Glauber dynamics of a lattice gas on the diamond lattice

Every site of the diamond lattice (each site has 4 neighbours) has a particle (●) or none (○). A configuration's weight has a factor 1/4 per bond with both ends occupied and 3/2 per particle. At rate 1 each site is redrawn given the rest. Bound the generator's least nonzero decay rate Δ, for all large periodic systems whose sides are multiples of 6 cells.

All bounds and ranges are rounded outwards (lower limits down, upper ones up). The percentage width comes from the printed bounds.

Dobrushin's bound. A one-site difference between two coupled copies heals at rate 1. It spreads to a neighbour no faster than its influence, the total variation by which it changes that neighbour's law. So Δ ≥ 1 − Σ influence. Throughout, outside neighbours are treated as independent, even if shared or adjacent, which only adds cases. A site's law, as one neighbour (the partner) changes, with one row for each value of its odds:
other neighbours | odds ●:○ without the partner | P(●) if the partner is ●, ○ | influence (decimals rounded up)
●●● | 3:128 | 3/515, 3/131 | 0.0171
●●○ | 3:32 | 3/131, 3/35 | 288/4585
●○○ | 3:8 | 3/35, 3/11 | 72/385
○○○ | 3:2 | 3/11, 3/5 | 18/55
Here 1 − (4·18/55) is −17/55, so it fails.

Pairs. Minus the generator is a sum H of projectors hₓ = 1 − (conditional average over site x), which commute unless adjacent, so H² ≥ H + Σ{h,h′} over bonds. Also {h,h′} ≥ −c(h + h′), with c the two sites' maximal correlation given the rest. The largest distinct values:
their odds without each other | joint weights | c²
3:2, 3:2 | [[9,24], [24,16]] | 432²/(33·40·33·40) = 324/3025
So the largest c equals the largest influence, and this gains nothing on Dobrushin.

The coefficient of h may depend on the other sites, which h leaves alone. An exact check shows {h,h′} + ah + a′h′ ≥ 0 with these a, listed by the site's odds without its partner, for partner ●, ○:
3:128 → 0.236, 0.016; 3:32 → 0.309, 0.057; 3:8 → 0.415, 0.161; 3:2 → 0.462, 0.236
Over its bonds, a site's a add up to 4·0.236 = 0.944 amid ●●●●; 0.016 + 3·0.309 = 0.943 amid ●●●○; 2·0.057 + 2·0.415 = 0.944 amid ●●○○; 3·0.161 + 0.462 = 0.945 amid ●○○○; 4·0.236 = 0.944 amid ○○○○. The largest possible sum is 0.945, so Δ ≥ 0.055.

Clusters. A semidefinite program shares the products in H² among the bonds and the connected sets of k sites, so that each set's Σb{h,h′} + Σah is ≥ 0 for every boundary. Then Δ ≥ 1 − Σa, summed over the sets that contain a site.
k | shapes | boundary cases | Δ ≥ (each a constant) | Δ ≥ (each a depends on the neighbours) | unknowns in the latter | seconds
2 | 1 | 10 | fails (≈ −0.31) | 0.0576 | 8 | 0.02
3 | 1 | 40 | fails (≈ −0.16) | 0.0891 | 27 | 0.07
4 | 2 | 128 | 0.0135 | 0.116 | 50 | 1
5 | 3 | 519 | 0.129 | 0.144 | 105 | 52
Without the positive products of non-neighbours, k = 5 gives 0.0860.

Upper bound. Δ ≤ ⟨H²⟩/⟨H⟩ for any test function. Take Σεₓuₓ, with u = 1, 0 on ●, ○ and ε alternating in sign. With dₓ = hₓuₓ, the ratio is 1 + 2Σ_bonds Re(ε*ε′)⟨dd′⟩/Σ_sites |ε|²⟨d²⟩. Each average lies between its extremes over all boundary conditions of a surrounding patch:
patch | ⟨d²⟩ | ⟨dd′⟩ | Δ ≤
8 sites (0.01 s) | 0.085 to 0.233 | 0.0129 to 0.0698 | 0.779
10 sites (0.01 s) | 0.085 to 0.23 | 0.013 to 0.0683 | 0.774
14 sites (0.03 s) | 0.086 to 0.218 | 0.0137 to 0.0634 | 0.749
20 sites (1 s) | 0.09 to 0.208 | 0.0145 to 0.0555 | 0.722
Per cell, the last is 1 + (−8·0.0145)/(2·0.208). So 0.144 ≤ Δ ≤ 0.722, a width of 80% of the upper bound.